Raising a lower bound with dressed operators: 6 electrons in 6 orbitals of crotonaldehyde with its C1–C2–C3–C4 dihedral at 95°

Crotonaldehyde (C₄H₆O, SMILES C/C=C/C=O, with its heavy atoms numbered from the left), turned about its C2–C3 bond so that the dihedral C1–C2–C3–C4 is 95° (from 180°). Bond lengths in Å: C2–C3 1.33; C3–C4 1.46; C4–O 1.21. We keep 6 electrons in 6 localized RHF/6-31G orbitals, and freeze the other 32. Filled in the mean field: 1 = σ(C3–C4), 2 = π(C4–O), 3 = π(C2–C3). Empty: 4 = π*(C2–C3), 5 = π*(C4–O), 6 = σ*(C3–C4).

Let a_p and b_p remove an up and a down electron from orbital p, and E_pq = a_p†a_q + b_p†b_q. Then H = Σ h_pq E_pq + ½ Σ (pq|rs) (E_pq E_rs − δ_qr E_ps) is defined by these rounded integrals, with h_pq = h_qp and (pq|rs) = (qp|rs) = (rs|pq). Any others are set to zero. That can drop small repulsion integrals, apart from their mean field, which we add to h. With that and the rounding, this H is only a model of the active space. Energies are in millihartree.
h11 = −2986, h22 = −2186, h33 = −2077, h44 = −1614, h55 = −2007, h66 = −1958, h12 = 6, h13 = 66, h14 = −90, h16 = 17, h23 = −149, h24 = −34, h25 = −129, h26 = −6, h34 = 279, h35 = −56, h45 = 4, h46 = 82, h56 = 12
(11|11) = 707, (11|22) = 338, (11|33) = 428, (11|44) = 345, (11|55) = 452, (11|66) = 646, (22|22) = 580, (22|33) = 238, (22|44) = 200, (22|55) = 483, (22|66) = 358, (33|33) = 425, (33|44) = 404, (33|55) = 314, (33|66) = 417, (44|44) = 505, (44|55) = 251, (44|66) = 340, (55|55) = 520, (55|66) = 469, (66|66) = 639
(12|12) = 8, (13|13) = 37, (14|14) = 19, (15|15) = 22, (16|16) = 151, (23|23) = 13, (24|24) = 14, (25|25) = 138, (26|26) = 8, (34|34) = 95, (35|35) = 49, (36|36) = 18, (45|45) = 16, (46|46) = 11, (56|56) = 29
(11|12) = −6, (11|14) = 43, (11|23) = 31, (11|25) = 85, (11|34) = −94, (11|35) = 7, (11|45) = 26, (11|46) = 8, (11|56) = 11, (22|14) = 14, (22|16) = −65, (22|23) = 20, (22|24) = 53, (22|25) = −109, (22|26) = 6, (22|34) = −35, (22|35) = 61, (22|45) = −35, (33|13) = −7, (33|14) = 9, (33|16) = 59, (33|23) = −6, (33|24) = −15, (33|25) = 49, (33|34) = −41, (33|35) = −48, (33|45) = 35, (33|46) = 10, (33|56) = 9, (44|13) = −13, (44|14) = −8, (44|16) = 60, (44|23) = −24, (44|24) = −36, (44|25) = 32, (44|34) = 56, (44|35) = −52, (44|45) = 22, (44|46) = 13, (44|56) = 6, (55|12) = −6, (55|14) = 24, (55|15) = −6, (55|16) = −78, (55|23) = 36, (55|24) = 28, (55|25) = 13, (55|34) = −55, (55|35) = 60, (55|45) = −13, (55|56) = 10, (66|14) = 36, (66|16) = −10, (66|23) = 29, (66|25) = 78, (66|34) = −90, (66|35) = 7, (66|45) = 26, (66|46) = 8, (66|56) = 9
(12|13) = 10, (12|15) = 12, (12|26) = −7, (12|56) = −13, (13|14) = −19, (13|15) = 9, (13|26) = −9, (13|36) = 14, (13|46) = −13, (13|56) = −24, (14|23) = 6, (14|25) = 7, (14|34) = −17, (14|36) = −10, (14|46) = 10, (14|56) = 13, (15|26) = −11, (15|36) = −12, (15|56) = −19, (16|23) = −25, (16|25) = −24, (16|34) = −25, (16|35) = −64, (16|36) = 7, (16|45) = 28, (16|46) = 12, (23|25) = 22, (23|34) = −11, (23|35) = 19, (24|25) = −29, (24|34) = −19, (24|35) = 7, (25|34) = −7, (25|35) = 9, (25|45) = 19, (25|56) = 8, (26|56) = 13, (34|35) = 12, (34|45) = −21, (35|45) = −21, (35|46) = −6, (36|46) = −11, (46|56) = 6

E₀ is the lowest energy of this finite-basis H for 6 electrons with total spin 0. ⟨H⟩ is linear in the moments γ_pq = ⟨E_pq⟩ and Γ(pq|rs) = ⟨E_pq E_rs⟩ − δ_qr γ_ps, the spin-free one- and two-electron reduced density matrices (RDMs). As H is real, we can take the state to be real, with γ_pq = γ_qp and Γ(pq|rs) = Γ(rs|pq) = Γ(qp|sr). Minimizing ⟨H⟩ over all values of the moments that meet a chosen set of necessary conditions is a semidefinite program, and gives a lower bound (the variational 2-RDM method, or bootstrap).

Our operators are the excitations E_pq, the triplet excitations M_pq = √6 b_p†a_q, the singlet pairs S_pq = b_q a_p + b_p a_q, the triplet pairs T_pq = √6 a_q a_p, the hole pairs S† and T†, and c_p = √2 a_p and c†. The square roots only clear fractions. Averaging a state over all directions of its spin leaves γ and Γ unchanged, so we always do so, for trial states too. Then γ and Γ determine the averages of our operators' products, through ⟨a_p†a_q⟩ = γ_pq/2, ⟨a_p†b_r†b_s a_q⟩ = [2Γ(pq|rs) + Γ(ps|rq)]/6 and ⟨a_p†a_r†a_s a_q⟩ = [Γ(pq|rs) − Γ(ps|rq)]/6, and the same with a and b exchanged.

The N-representability conditions that we impose are:
- Sum rules, two for the number of electrons and one for the total spin: Σ γ_pp = 6, Σ_r Γ(pq|rr) = 5γ_pq and Σ_r Γ(pr|rq) = −γ_pq.
- The square O†O has ⟨O†O⟩ ≥ 0 for every real combination O of the operators in a chosen basis, so that their moment matrix ⟨A†B⟩ is positive semidefinite. It has a block for each type of operator, and the constant 1 counts as type E. Complete blocks give the P (S, T), Q (S†, T†) and G (E, M) conditions.

For a cubic operator O, the three-body terms cancel in the anticommutator {O†, O} = O†O + OO†, which we take as its square. So ⟨{O†, O}⟩ ≥ 0 is one more condition on the same moments (Erdahl). Cubic operators in the basis get blocks of their own, with entries ⟨{A†, B}⟩. The blocks Ec and Ma hold the products E_pq c_r (spin 1/2) and M_pq a_r (spin 3/2), and if complete they give the T2 condition. Sc and Ta hold S_pq c_r (spin 1/2) and T_pq a_r (spin 3/2), and give T1. Not all are independent, as S_pq c_r + S_qr c_p + S_rp c_q = 0.

This H is small enough to diagonalize, so we do that first. To make a trial state, we take the main kets of the exact lowest state, and optimize and round their amplitudes. This trial state, which we don't normalize, gives an upper bound. In its kets, pq creates the singlet pair a_p†b_q† + a_q†b_p†, and pp creates a_p†b_p†.
ψ = 500|11 22 33⟩ − 113|11 22 44⟩ − 80|11 33 55⟩ + 42|11 22 34⟩ − 39|11 23 44⟩ − 35|22 33 66⟩ + 33|11 33 45⟩ − 32|11 24 33⟩ − 24|11 24 35⟩ + 20|11 25 33⟩ + 20|11 44 55⟩ − 17|11 33 44⟩ + 16|11 22 46⟩ − 15|11 22 55⟩ + 13|16 22 35⟩ − 9|13 22 46⟩ − 8|11 34 55⟩ + 8|22 44 66⟩ − 7|11 22 66⟩ − 7|11 25 34⟩ − 6|11 22 36⟩ − 6|11 25 44⟩ − 6|12 33 56⟩ + 6|13 22 66⟩ − 6|22 33 55⟩ + 6|33 55 66⟩ + 5|11 23 46⟩ + 5|11 35 44⟩ − 5|13 22 56⟩ + 5|14 22 33⟩ + 4|11 26 33⟩ + 4|16 22 45⟩ − 4|22 33 44⟩ − 3|11 22 35⟩ + 3|11 26 35⟩ + 3|12 33 45⟩ − 3|16 22 55⟩ − 3|16 23 55⟩ + 3|22 33 46⟩ − 3|22 34 66⟩ + 3|23 44 66⟩ + 2|11 22 56⟩ − 2|11 46 55⟩ + 2|12 44 56⟩ + 2|13 22 55⟩ + 2|13 46 55⟩ − 2|14 26 33⟩ − 2|16 24 35⟩ + 2|22 33 56⟩ + 2|22 35 66⟩ + 2|24 33 66⟩ − 2|25 33 66⟩ − 2|33 45 66⟩ − 2|44 55 66⟩ + |11 25 36⟩ − |11 35 46⟩ + |13 24 56⟩ + |13 44 56⟩ − |16 24 55⟩ + |16 25 33⟩ − |16 25 34⟩ − |16 33 55⟩ + |22 45 66⟩ + |24 35 66⟩
Its energy is U ≈ −8961.138, and its correlation energy, counted from its first ket, is 75. The orbitals hold 1.98, 1.90, 1.87, 0.15, 0.07 and 0.02 electrons, each rounded separately. By the gap we mean U minus the lower bound, and by a gain or loss a rise or fall of the lower bound. We also use E₀ to judge our progress and decide when to stop.

We start with every linear and quadratic operator in the basis. The bound is then −8971.34.

The solver's cost grows with the size of the moment matrix, so here we add dressed operators: fixed combinations of up to 6 terms, each of which takes only one row. To find candidates, we take the matrix that each cubic block would have if it were complete, as 1 − θ times its value at the minimizer plus θ times its value in ψ. We search it for small submatrices with a negative eigenvalue, and round the lowest eigenvectors of the most promising. There are three ways to use each: imposing only its own square, adding it to the basis as one operator, so that it can mix with the others in its block, and adding each of its terms separately. Each way includes the one before. At each step we try each candidate as one operator, and keep the one that gains most. Afterwards we compare the three ways for the winner and a random sample of the others. Choices are made before rounding, and ties or very near ties are broken arbitrarily. Gains, losses and computed bounds follow from the rounded gaps, so a very small gain or loss shows as zero. Moments, matrix entries, weights and other diagnostics are each rounded from unrounded values, so they can disagree in the last digits, or show as zero when small. Numbers are computed in floating point unless they are called proved. Proved bounds are rounded outwards, and the windows between them come from the printed numbers, as do percentages. By the minimizer we mean the optimal moments, taken near their analytic centre if they aren't unique.

The dual solution is a certificate: it writes ⟨H⟩ as the bound plus nonnegative terms, such as weighted squares. A term's slack is its value in ψ, so the slacks add up to the gap and show where the bound, or ψ, falls short. In a tight certificate, an operator's square can therefore have a large weight only if the operator nearly annihilates ψ. A certificate's split into squares isn't unique, so squares that we quote in different places can come from different splits. If a square averages to −v at the minimizer, forcing it up to zero should raise the bound by about kv²/2, where k is its stiffness. A new operator often gains more than that, since it allows other squares too. One extra solve gives the stiffness of every square: 1/k = gᵀ(∇²Φ)⁻¹g, where g is the gradient of that average with respect to the independent moments, and Φ = −μ Σ log det is the interior-point solver's barrier, summed over the blocks and scalar inequalities, at the central path's point with μ = gap/200.

Step 1. The gap is 10.20. We try 17 candidates, and show 6.
The off-diagonal moments that lower the minimizer's energy most, relative to ψ, are Γ(16|35) = 0.15 (0.11 in ψ; coefficient −128 in ⟨H⟩, counting every term with this moment), Γ(25|25) = −0.326 (−0.301 in ψ; coefficient 138 in ⟨H⟩) and Γ(16|16) = −0.155 (−0.138 in ψ; coefficient 151 in ⟨H⟩).
The minimizer has Γ(55|66) = 0.019 (0.006 in ψ) and Γ(15|51) = −0.076 (−0.071 in ψ; coefficient 22 in ⟨H⟩). For A = E51c6, B = E51c4 and C = E15c6,
⟨{A†, A}⟩ = 2γ55 + Γ(11|66) + 2Γ(15|51) − Γ(55|66) = 0.002
⟨{A†, B}⟩ = Γ(11|46) − Γ(46|55) = −0.042, ⟨{B†, B}⟩ = 2γ55 + Γ(11|44) + 2Γ(15|51) − Γ(44|55) = 0.26
⟨{A†, C}⟩ = 2Γ(15|15) = −0.11, ⟨{B†, C}⟩ = 0, ⟨{C†, C}⟩ = 2γ11 − Γ(11|66) + 2Γ(15|51) + Γ(55|66) = 3.81
So O = A + 0.2B + 0.03C has ⟨{O†, O}⟩ = −0.0076, against 0.0068 in ψ.
θ | O | ⟨{O†, O}⟩ | in ψ | k | kv²/2 | gain from its square | as one operator | as separate terms
0 | E51c6 + 0.2 E51c4 + 0.03 E15c6 | −0.0076 | 0.0068 | 2700 | 0.08 | 0.10 | 0.10 | 0.12
0.7 | M22a5 − 0.7 M32a4 + 0.6 M32a5 + 0.2 M23a5 + 0.1 M42a3 − 0.05 M24a5 | −0.047 | 0.011 | 370 | 0.41 | 0.50 | 0.50 | 0.53
0 | M52a5 − 0.6 M42a5 − 0.5 M43a5 − 0.2 M52a4 | −0.033 | 0.031 | 530 | 0.29 | 0.40 | 0.40 | 0.44
0 | S44c2 − 0.8 S35c4 + 0.8 S45c3 − 0.7 S45c2 + 0.5 S34c2 + 0.1 S33c2 | −0.11 | 0.059 | 91 | 0.55 | 0.57 | 0.57 | 0.64
0.7 | S24c3 + 0.9 S45c2 − 0.8 S34c2 − 0.6 S44c2 − 0.3 S33c5 | −0.084 | 0.020 | 100 | 0.35 | 0.42 | 0.42 | 0.43
0.7 | T24a5 + 0.8 T15a6 + 0.2 T25a6 | −0.013 | 0.0033 | 940 | 0.08 | 0.10 | 0.10 | 0.11
We keep S44c2 − 0.8 S35c4 + 0.8 S45c3 − 0.7 S45c2 + 0.5 S34c2 + 0.1 S33c2. To see why S44c2 and S33c2 go together, note that S44c2|11 22 44⟩ = S33c2|11 22 33⟩. These kets have amplitudes −113 and 500 in ψ, so they cancel in S44c2 + 0.23 S33c2. Its square averages to 0.22 in ψ, against 0.59 for S44c2 alone.

Step 2. The gap is 9.63. We try 12 candidates, and show 4.
Terms with most slack, taking at most one from each block: the square of E16 − 0.42 E35 + 0.34 E44 + 0.31 E33 + … with weight 270 has 1.3; the square of M16 + 0.74 M22 + 0.69 M55 + 0.63 M44 + … with weight 43 has 0.7.
The minimizer has γ66 = 0.026 (0.019 in ψ) and γ55 = 0.080 (0.073 in ψ). For A = S15c6 and B = S56c1,
⟨{A†, A}⟩ = 4 − 2γ11 − 2γ55 − 2γ66 + 2Γ(11|55) + Γ(11|66) + 2Γ(15|51) + Γ(55|66) = −0.009
⟨{A†, B}⟩ = −2 + γ11 + γ55 + γ66 − Γ(11|55) − Γ(15|51) + Γ(16|61) − Γ(55|66) − Γ(56|65) = 0.008, ⟨{B†, B}⟩ = 4 − 2γ11 − 2γ55 − 2γ66 + Γ(11|55) + Γ(11|66) + 2Γ(55|66) + 2Γ(56|65) = 0.02
So O = A − 0.3B has ⟨{O†, O}⟩ = −0.012, against 0.0048 in ψ.
θ | O | ⟨{O†, O}⟩ | in ψ | k | kv²/2 | gain from its square | as one operator | as separate terms
0 | S15c6 − 0.3 S56c1 | −0.012 | 0.0048 | 1600 | 0.12 | 0.14 | 0.16 | 0.17
0.7 | S15c6 − 0.4 S56c1 + 0.3 S14c6 + 0.1 S66c2 + 0.1 S66c3 + 0.01 S33c1 | −0.022 | 0.0038 | 1200 | 0.29 | 0.30 | 0.31 | 0.40
0.7 | S15c6 + 0.4 S14c6 − 0.2 S56c1 + 0.01 S33c1 | −0.015 | 0.0033 | 1500 | 0.17 | 0.17 | 0.17 | 0.22
0.7 | T23a5 − 0.4 T12a5 + 0.4 T12a6 − 0.2 T23a6 − 0.1 T25a6 | −0.022 | 0.0030 | 1100 | 0.27 | 0.29 | 0.29 | 0.30
We keep S15c6 − 0.4 S56c1 + 0.3 S14c6 + 0.1 S66c2 + 0.1 S66c3 + 0.01 S33c1. Since S14c6 takes an electron from the nearly empty σ*(C3–C4), and its adjoint puts an electron into the nearly full σ(C3–C4), both nearly annihilate ψ, and its square averages to only 0.010 there.

Step 3. The gap is 9.32. We try 15 candidates, and show 6.
The minimizer has γ44 = 0.167 (0.154 in ψ) and γ66 = 0.026 (0.019 in ψ). For A = T14a6, B = T34a6 and C = T14a5,
⟨{A†, A}⟩ = 6 − 3γ11 − 3γ44 − 3γ66 + Γ(11|44) + Γ(11|66) − Γ(14|41) − Γ(16|61) + Γ(44|66) − Γ(46|64) = −0.007
⟨{A†, B}⟩ = −3γ13 + Γ(13|44) + Γ(13|66) − Γ(14|43) − Γ(16|63) = 0.007, ⟨{B†, B}⟩ = 6 − 3γ33 − 3γ44 − 3γ66 + Γ(33|44) + Γ(33|66) − Γ(34|43) − Γ(36|63) + Γ(44|66) − Γ(46|64) = 0.021
⟨{A†, C}⟩ = −3γ56 + Γ(11|56) − Γ(15|61) + Γ(44|56) − Γ(45|64) = −0.005, ⟨{B†, C}⟩ = Γ(13|56) − Γ(16|53) = 0.038, ⟨{C†, C}⟩ = 6 − 3γ11 − 3γ44 − 3γ55 + Γ(11|44) + Γ(11|55) − Γ(14|41) − Γ(15|51) + Γ(44|55) − Γ(45|54) = 0.07
So O = A − 0.6B + 0.3C has ⟨{O†, O}⟩ = −0.018, against 0.0064 in ψ.
θ | O | ⟨{O†, O}⟩ | in ψ | k | kv²/2 | gain from its square | as one operator | as separate terms
0 | E36c1 − 0.4 E31c6 + 0.2 E46c6 + 0.2 E56c6 + 0.1 E34c1 + 0.03 E63c1 | −0.012 | 0.010 | 1400 | 0.10 | 0.12 | 0.12 | 0.14
0.7 | E51c6 − 0.3 E56c1 + 0.2 E21c1 + 0.2 E51c4 + 0.08 E31c1 + 0.02 E15c6 | −0.016 | 0.0046 | 1100 | 0.14 | 0.14 | 0.14 | 0.16
0 | M42a5 + 0.3 M43a5 + 0.3 M52a4 + 0.05 M24a5 | −0.012 | 0.031 | 420 | 0.03 | 0.04 | 0.04 | 0.05
0 | S22c5 − 0.5 S25c3 − 0.3 S33c5 − 0.1 S55c3 + 0.07 S55c4 − 0.06 S44c5 | −0.031 | 0.026 | 370 | 0.18 | 0.21 | 0.33 | 0.40
0.7 | T23a5 − 0.5 T12a5 + 0.5 T12a6 − 0.3 T23a6 − 0.1 T25a6 | −0.026 | 0.0039 | 710 | 0.24 | 0.26 | 0.26 | 0.26
0 | T14a6 − 0.6 T34a6 + 0.3 T14a5 | −0.018 | 0.0064 | 860 | 0.14 | 0.15 | 0.15 | 0.15
We keep S22c5 − 0.5 S25c3 − 0.3 S33c5 − 0.1 S55c3 + 0.07 S55c4 − 0.06 S44c5. Note that (S33c5)†|11 22 44⟩ = (S44c5)†|11 22 33⟩. These kets have amplitudes −113 and 500 in ψ, so they cancel in the adjoint of S33c5 + 0.23 S44c5. Its square averages to 0.22 in ψ, against 0.60 for S33c5 alone.

Step 4. The gap is 8.99. We try 18 candidates, and show 6.
The minimizer has γ44 = 0.167 (0.154 in ψ) and γ66 = 0.026 (0.019 in ψ). For A = T14a6, B = T34a6 and C = T14a5,
⟨{A†, A}⟩ = 6 − 3γ11 − 3γ44 − 3γ66 + Γ(11|44) + Γ(11|66) − Γ(14|41) − Γ(16|61) + Γ(44|66) − Γ(46|64) = −0.003
⟨{A†, B}⟩ = −3γ13 + Γ(13|44) + Γ(13|66) − Γ(14|43) − Γ(16|63) = 0.007, ⟨{B†, B}⟩ = 6 − 3γ33 − 3γ44 − 3γ66 + Γ(33|44) + Γ(33|66) − Γ(34|43) − Γ(36|63) + Γ(44|66) − Γ(46|64) = 0.027
⟨{A†, C}⟩ = −3γ56 + Γ(11|56) − Γ(15|61) + Γ(44|56) − Γ(45|64) = −0.003, ⟨{B†, C}⟩ = Γ(13|56) − Γ(16|53) = 0.037, ⟨{C†, C}⟩ = 6 − 3γ11 − 3γ44 − 3γ55 + Γ(11|44) + Γ(11|55) − Γ(14|41) − Γ(15|51) + Γ(44|55) − Γ(45|54) = 0.06
So O = A − 0.6B + 0.3C has ⟨{O†, O}⟩ = −0.011, against 0.0064 in ψ.
θ | O | ⟨{O†, O}⟩ | in ψ | k | kv²/2 | gain from its square | as one operator | as separate terms
0 | E36c1 − 0.4 E31c6 + 0.2 E46c6 + 0.2 E56c6 + 0.1 E34c1 + 0.03 E63c1 | −0.012 | 0.010 | 1300 | 0.09 | 0.11 | 0.11 | 0.12
0.7 | M22a4 − 0.9 M32a5 + 0.6 M32a4 − 0.5 M22a5 − 0.3 M33a4 + 0.3 M44a5 | −0.031 | 0.012 | 160 | 0.08 | 0.09 | 0.09 | 0.10
0 | S44c1 + 0.6 S36c4 + 0.23 S33c1 − 0.2 S35c6 − 0.18 S23c1 | −0.010 | 0.057 | 210 | 0.01 | 0.01 | 0.07 | 0.24
0.7 | S55c2 + 0.8 S45c3 − 0.7 S24c5 + 0.5 S55c3 − 0.4 S56c1 | −0.042 | 0.010 | 190 | 0.17 | 0.17 | 0.18 | 0.28
0 | T14a6 − 0.6 T34a6 + 0.3 T14a5 | −0.011 | 0.0064 | 850 | 0.05 | 0.07 | 0.07 | 0.08
0 | T23a5 − 0.7 T12a5 + 0.7 T12a6 − 0.5 T23a6 | −0.031 | 0.0086 | 290 | 0.14 | 0.14 | 0.14 | 0.16
We keep S55c2 + 0.8 S45c3 − 0.7 S24c5 + 0.5 S55c3 − 0.4 S56c1. Since S56c1 takes an electron from the nearly empty σ*(C3–C4), and its adjoint puts an electron into the nearly full σ(C3–C4), both nearly annihilate ψ, and its square averages to only 0.013 there.

Step 5. The gap is 8.81. We try 13 candidates, and show 4.
The minimizer has γ44 = 0.167 (0.154 in ψ) and γ13 = −0.013 (−0.007 in ψ; coefficient 132 in ⟨H⟩). For A = T14a6, B = T34a5, C = T34a6 and D = T14a5,
⟨{A†, A}⟩ = 6 − 3γ11 − 3γ44 − 3γ66 + Γ(11|44) + Γ(11|66) − Γ(14|41) − Γ(16|61) + Γ(44|66) − Γ(46|64) = −0.005
⟨{A†, B}⟩ = Γ(13|65) − Γ(15|63) = 0.005, ⟨{B†, B}⟩ = 6 − 3γ33 − 3γ44 − 3γ55 + Γ(33|44) + Γ(33|55) − Γ(34|43) − Γ(35|53) + Γ(44|55) − Γ(45|54) = 0.009
⟨{A†, C}⟩ = −3γ13 + Γ(13|44) + Γ(13|66) − Γ(14|43) − Γ(16|63) = 0.007, ⟨{B†, C}⟩ = −3γ56 + Γ(33|56) − Γ(35|63) + Γ(44|56) − Γ(45|64) = −0.004, ⟨{C†, C}⟩ = 6 − 3γ33 − 3γ44 − 3γ66 + Γ(33|44) + Γ(33|66) − Γ(34|43) − Γ(36|63) + Γ(44|66) − Γ(46|64) = 0.025
⟨{A†, D}⟩ = −3γ56 + Γ(11|56) − Γ(15|61) + Γ(44|56) − Γ(45|64) = −0.004, ⟨{B†, D}⟩ = −3γ13 + Γ(13|44) + Γ(13|55) − Γ(14|43) − Γ(15|53) = 0.014, ⟨{C†, D}⟩ = Γ(13|56) − Γ(16|53) = 0.037, ⟨{D†, D}⟩ = 6 − 3γ11 − 3γ44 − 3γ55 + Γ(11|44) + Γ(11|55) − Γ(14|41) − Γ(15|51) + Γ(44|55) − Γ(45|54) = 0.07
So O = A − 0.6B − 0.6C + 0.4D has ⟨{O†, O}⟩ = −0.027, against 0.0061 in ψ.
θ | O | ⟨{O†, O}⟩ | in ψ | k | kv²/2 | gain from its square | as one operator | as separate terms
0.7 | M22a4 + 0.6 M22a3 − 0.3 M33a4 − 0.2 M22a5 − 0.1 M22a6 + 0.08 M42a3 | −0.024 | 0.0069 | 300 | 0.09 | 0.11 | 0.11 | 0.12
0 | T14a6 − 0.7 T34a6 − 0.5 T34a5 + 0.4 T14a5 − 0.3 T23a4 | −0.031 | 0.0074 | 440 | 0.21 | 0.21 | 0.21 | 0.25
0.7 | T14a6 − 0.4 T34a5 − 0.4 T34a6 + 0.3 T14a5 − 0.3 T23a4 + 0.1 T13a4 | −0.023 | 0.0035 | 880 | 0.23 | 0.26 | 0.26 | 0.28
0 | T14a6 − 0.6 T34a5 − 0.6 T34a6 + 0.4 T14a5 | −0.027 | 0.0061 | 430 | 0.16 | 0.16 | 0.16 | 0.19
We keep T14a6 − 0.4 T34a5 − 0.4 T34a6 + 0.3 T14a5 − 0.3 T23a4 + 0.1 T13a4.

Step 6. The gap is 8.55. We try 17 candidates, and show 6.
Slack in each block or other part of the certificate, leaving out any that rounds to zero: E 3.9, M 1.6, S 0.9, S† 0.7, T 0.4, T† 0.1, Sc 0.9, Ta 0.1.
The minimizer has Γ(23|42) = −0.081 (−0.090 in ψ; coefficient 0 in ⟨H⟩) and γ55 = 0.079 (0.073 in ψ). For A = S24c5, B = S23c5, C = S12c5 and D = S55c3,
⟨{A†, A}⟩ = 4 − 2γ22 − 2γ44 − 2γ55 + 2Γ(22|44) + Γ(22|55) + 2Γ(24|42) + Γ(44|55) = 0.069
⟨{A†, B}⟩ = −2γ34 + 2Γ(22|34) + 2Γ(23|42) + Γ(34|55) = 0.065, ⟨{B†, B}⟩ = 4 − 2γ22 − 2γ33 − 2γ55 + 2Γ(22|33) + Γ(22|55) + 2Γ(23|32) + Γ(33|55) = 0.059
⟨{A†, C}⟩ = −2γ14 + 2Γ(12|24) + 2Γ(14|22) + Γ(14|55) = −0.001, ⟨{B†, C}⟩ = −2γ13 + 2Γ(12|23) + 2Γ(13|22) + Γ(13|55) = 0.016, ⟨{C†, C}⟩ = 4 − 2γ11 − 2γ22 − 2γ55 + 2Γ(11|22) + Γ(11|55) + 2Γ(12|21) + Γ(22|55) = 0.023
⟨{A†, D}⟩ = −2Γ(23|45) − 2Γ(25|43) = 0.128, ⟨{B†, D}⟩ = 2γ25 − 2Γ(23|35) − 2Γ(25|33) − 2Γ(25|55) = 0.020, ⟨{C†, D}⟩ = −2Γ(13|25) − 2Γ(15|23) = 0.01, ⟨{D†, D}⟩ = 8 − 4γ33 − 8γ55 + 4Γ(33|55) + 4Γ(55|55) = 0.64
So O = A − 0.9B + 0.5C − 0.2D has ⟨{O†, O}⟩ = −0.030, against 0.016 in ψ.
θ | O | ⟨{O†, O}⟩ | in ψ | k | kv²/2 | gain from its square | as one operator | as separate terms
0 | M22a4 − M33a4 + 0.3 M23a5 + 0.16 M42a3 | −0.035 | 0.033 | 98 | 0.06 | 0.07 | 0.07 | 0.07
0.7 | S36c1 − 0.3 S13c6 + 0.2 S12c6 + 0.07 S11c4 − 0.06 S44c1 − 0.01 S66c4 | −0.010 | 0.0020 | 1300 | 0.07 | 0.07 | 0.13 | 0.18
0 | S24c5 − 0.9 S23c5 + 0.5 S12c5 − 0.2 S55c3 | −0.030 | 0.016 | 250 | 0.11 | 0.12 | 0.20 | 0.26
0 | T34a6 − 0.9 T14a5 − 0.8 T25a6 + 0.5 T24a6 − 0.4 T35a6 − 0.3 T13a4 | −0.033 | 0.021 | 290 | 0.16 | 0.17 | 0.17 | 0.22
0.7 | T24a5 + 0.4 T15a6 − 0.3 T23a5 + 0.2 T25a6 − 0.06 T24a6 | −0.0064 | 0.0019 | 1500 | 0.03 | 0.03 | 0.04 | 0.14
0 | T12a5 + 0.9 T23a6 − 0.8 T13a4 − 0.5 T13a5 + 0.4 T12a4 | −0.026 | 0.025 | 270 | 0.09 | 0.10 | 0.12 | 0.19
We keep S24c5 − 0.9 S23c5 + 0.5 S12c5 − 0.2 S55c3.

Step 7. The gap is 8.35. We try 15 candidates, and show 4.
The minimizer has γ33 = 1.855 (1.865 in ψ) and Γ(36|63) = −0.0175 (−0.0142 in ψ; coefficient 18 in ⟨H⟩). For A = E36c1, B = E34c1 and C = E63c1,
⟨{A†, A}⟩ = 2γ33 − Γ(11|33) + Γ(11|66) + 2Γ(36|63) = 0.0030
⟨{A†, B}⟩ = Γ(11|46) + 2Γ(34|63) = −0.036, ⟨{B†, B}⟩ = 2γ33 − Γ(11|33) + Γ(11|44) + 2Γ(34|43) = 0.29
⟨{A†, C}⟩ = 2Γ(36|36) = −0.107, ⟨{B†, C}⟩ = 2Γ(34|36) = 0.11, ⟨{C†, C}⟩ = 2γ66 + Γ(11|33) − Γ(11|66) + 2Γ(36|63) = 3.69
So O = A + 0.1B + 0.03C has ⟨{O†, O}⟩ = −0.0037, against 0.0076 in ψ.
θ | O | ⟨{O†, O}⟩ | in ψ | k | kv²/2 | gain from its square | as one operator | as separate terms
0 | E36c1 + 0.1 E34c1 + 0.03 E63c1 | −0.0037 | 0.0076 | 2500 | 0.02 | 0.02 | 0.02 | 0.02
0 | M42a5 − 0.7 M42a4 + 0.2 M32a4 + 0.2 M52a4 + 0.1 M34a5 + 0.05 M24a5 | −0.022 | 0.029 | 350 | 0.08 | 0.12 | 0.12 | 0.18
0 | M42a5 − 0.5 M42a4 + 0.2 M32a4 + 0.1 M34a5 + 0.1 M52a4 | −0.013 | 0.024 | 570 | 0.05 | 0.06 | 0.06 | 0.11
0.7 | S36c1 − 0.3 S13c6 − 0.1 S16c2 + 0.1 S34c1 + 0.06 S11c4 − 0.01 S66c4 | −0.0081 | 0.0017 | 1300 | 0.04 | 0.05 | 0.10 | 0.16
We keep M42a5 − 0.7 M42a4 + 0.2 M32a4 + 0.2 M52a4 + 0.1 M34a5 + 0.05 M24a5. Note that (M42a5)†|11 23 44⟩ = (M34a5)†|11 22 33⟩. These kets have amplitudes −39 and 500 in ψ, so they cancel in the adjoint of M42a5 + 0.078 M34a5. Its square averages to 0.026 in ψ, against 0.058 for M42a5 alone.

Step 8. The gap is 8.23. We try 15 candidates, and show 4.
The minimizer has Γ(11|33) = 3.683 (3.704 in ψ) and γ66 = 0.026 (0.019 in ψ). For A = S36c1 and B = S11c4,
⟨{A†, A}⟩ = 4 − 2γ11 − 2γ33 − 2γ66 + Γ(11|33) + Γ(11|66) + 2Γ(33|66) + 2Γ(36|63) = −0.0034
⟨{A†, B}⟩ = −2Γ(13|46) − 2Γ(16|43) = −0.035, ⟨{B†, B}⟩ = 8 − 8γ11 − 4γ44 + 4Γ(11|11) + 4Γ(11|44) = 0.63
So O = A + 0.06B has ⟨{O†, O}⟩ = −0.0053, against 0.0042 in ψ.
θ | O | ⟨{O†, O}⟩ | in ψ | k | kv²/2 | gain from its square | as one operator | as separate terms
0.7 | S36c1 − 0.3 S13c6 − 0.1 S16c2 + 0.1 S34c1 + 0.06 S11c4 − 0.01 S66c4 | −0.011 | 0.0017 | 1400 | 0.08 | 0.09 | 0.14 | 0.19
0 | S36c1 + 0.06 S11c4 | −0.0053 | 0.0042 | 2200 | 0.03 | 0.03 | 0.07 | 0.07
0.7 | T13a6 − 0.5 T23a4 + 0.4 T14a6 + 0.1 T13a4 | −0.010 | 0.0025 | 1400 | 0.07 | 0.07 | 0.11 | 0.12
0 | T13a6 + T14a6 + 0.7 T13a4 + 0.3 T13a5 − 0.2 T12a4 | −0.023 | 0.012 | 310 | 0.08 | 0.08 | 0.13 | 0.16
We keep S36c1 − 0.3 S13c6 − 0.1 S16c2 + 0.1 S34c1 + 0.06 S11c4 − 0.01 S66c4.

Step 9. The gap is 8.09. We try 12 candidates, and show 5.
The minimizer has γ55 = 0.079 (0.073 in ψ) and Γ(22|33) = 3.549 (3.566 in ψ). For A = T23a5 and B = T24a5,
⟨{A†, A}⟩ = 6 − 3γ22 − 3γ33 − 3γ55 + Γ(22|33) + Γ(22|55) − Γ(23|32) − Γ(25|52) + Γ(33|55) − Γ(35|53) = −0.0031
⟨{A†, B}⟩ = −3γ34 + Γ(22|34) − Γ(23|42) + Γ(34|55) − Γ(35|54) = 0.0034, ⟨{B†, B}⟩ = 6 − 3γ22 − 3γ44 − 3γ55 + Γ(22|44) + Γ(22|55) − Γ(24|42) − Γ(25|52) + Γ(44|55) − Γ(45|54) = 0.004
So O = A − 0.4B has ⟨{O†, O}⟩ = −0.0052, against 0.0030 in ψ.
θ | O | ⟨{O†, O}⟩ | in ψ | k | kv²/2 | gain from its square | as one operator | as separate terms
0 | M31a6 + 0.4 M41a6 + 0.2 M31a4 + 0.1 M13a6 | −0.0081 | 0.0075 | 2300 | 0.08 | 0.10 | 0.10 | 0.12
0 | S26c1 − 0.7 S12c6 − 0.4 S14c6 + 0.2 S11c5 + 0.2 S24c1 | −0.027 | 0.011 | 490 | 0.18 | 0.17 | 0.26 | 0.39
0 | T23a5 − 0.4 T24a5 | −0.0052 | 0.0030 | 2700 | 0.04 | 0.05 | 0.07 | 0.08
0 | T14a6 + 0.5 T13a6 + 0.4 T13a4 + 0.2 T13a5 − 0.1 T12a4 | −0.011 | 0.0057 | 1200 | 0.07 | 0.09 | 0.14 | 0.17
0 | T23a5 − 0.5 T24a5 − 0.4 T25a6 + 0.2 T24a6 − 0.1 T35a6 | −0.011 | 0.0057 | 1200 | 0.07 | 0.09 | 0.09 | 0.16
We keep S26c1 − 0.7 S12c6 − 0.4 S14c6 + 0.2 S11c5 + 0.2 S24c1.

Step 10. The gap is 7.83. We try 14 candidates, and show 5.
The minimizer has γ44 = 0.167 (0.154 in ψ) and γ66 = 0.025 (0.019 in ψ). For A = T14a6 and B = T24a5,
⟨{A†, A}⟩ = 6 − 3γ11 − 3γ44 − 3γ66 + Γ(11|44) + Γ(11|66) − Γ(14|41) − Γ(16|61) + Γ(44|66) − Γ(46|64) = −0.0018
⟨{A†, B}⟩ = Γ(12|65) − Γ(15|62) = 0.0034, ⟨{B†, B}⟩ = 6 − 3γ22 − 3γ44 − 3γ55 + Γ(22|44) + Γ(22|55) − Γ(24|42) − Γ(25|52) + Γ(44|55) − Γ(45|54) = 0.005
So O = A − 0.4B has ⟨{O†, O}⟩ = −0.0037, against 0.0021 in ψ.
θ | O | ⟨{O†, O}⟩ | in ψ | k | kv²/2 | gain from its square | as one operator | as separate terms
0 | S14c6 − 0.9 S15c6 − 0.8 S46c1 + 0.8 S56c1 − 0.2 S44c1 − 0.2 S66c2 | −0.034 | 0.019 | 80 | 0.05 | 0.05 | 0.16 | 0.31
0 | S23c5 + 0.7 S23c4 + 0.5 S33c4 + 0.5 S33c5 + 0.3 S34c2 | −0.016 | 0.017 | 230 | 0.03 | 0.03 | 0.19 | 0.34
0.7 | T23a5 − 0.5 T13a6 + 0.2 T12a6 − 0.2 T24a5 − 0.1 T12a5 | −0.0050 | 0.0015 | 3800 | 0.05 | 0.06 | 0.07 | 0.09
0 | T23a5 − 0.4 T13a6 | −0.0037 | 0.0021 | 2900 | 0.02 | 0.02 | 0.03 | 0.06
0 | T14a6 − 0.4 T24a5 | −0.0037 | 0.0021 | 2900 | 0.02 | 0.02 | 0.03 | 0.04
We keep S23c5 + 0.7 S23c4 + 0.5 S33c4 + 0.5 S33c5 + 0.3 S34c2.

With 10 dressed operators, the bound is −8968.78 and the gap is 7.64. We stop here to keep the program small. The operators' squares alone would leave a gap of 8.28, and their separate terms (46 operators) would leave 6.24.
For comparison, a greedy search with up to 10 plain operators, which also adds many operators at once and prunes them, ends up keeping none. It takes two steps, to a gap of 9.55 with 6 operators added, but we undo them because they gain less per operator than this search's threshold for a last step, about 1.4% of the gap. For the dressed operators the threshold was 0.5%, so the comparison isn't on equal terms.

Completing every cubic block would leave a gap of 0.801.

The sum-of-squares certificate for the conditions that we chose, rounded to rational numbers and verified in exact arithmetic, proves E₀ ≥ −8968.79. These are some of its main squares:
weight | operator | slack
482 | E16 + 0.16 E44 + 0.15 E33 − 0.16 + … | 0.8
167 | E44 + 0.89 E33 + 0.69 E22 − 3.18 + … | 0.4
63 | E35 + 0.82 E22 + 0.77 E55 − 1.58 + … | 0.5
51 | S22† + 0.35 S23† + 0.24 S11† + 0.2 S35† + … | 0.1
42 | S55 + 0.45 S44 − 0.36 S25 − 0.23 S45 + … | 0.3
26 | S44 + 0.67 S45 + 0.43 S25 + 0.37 S16 + … | 0.1
The sum E33 + E44 counts the electrons in π(C2–C3) and π*(C2–C3) together, and that number fluctuates much less than its parts: its variance is 0.040 in ψ, against 0.25 for E44 alone.

With the trial state, we have proved −8968.79 ≤ E₀ ≤ −8961.13, a window of 7.66, or 10% of ψ's correlation energy. Our earlier diagonalization gave E₀ ≈ −8961.76, so the lower bound is off by 7.03 and the upper by 0.63.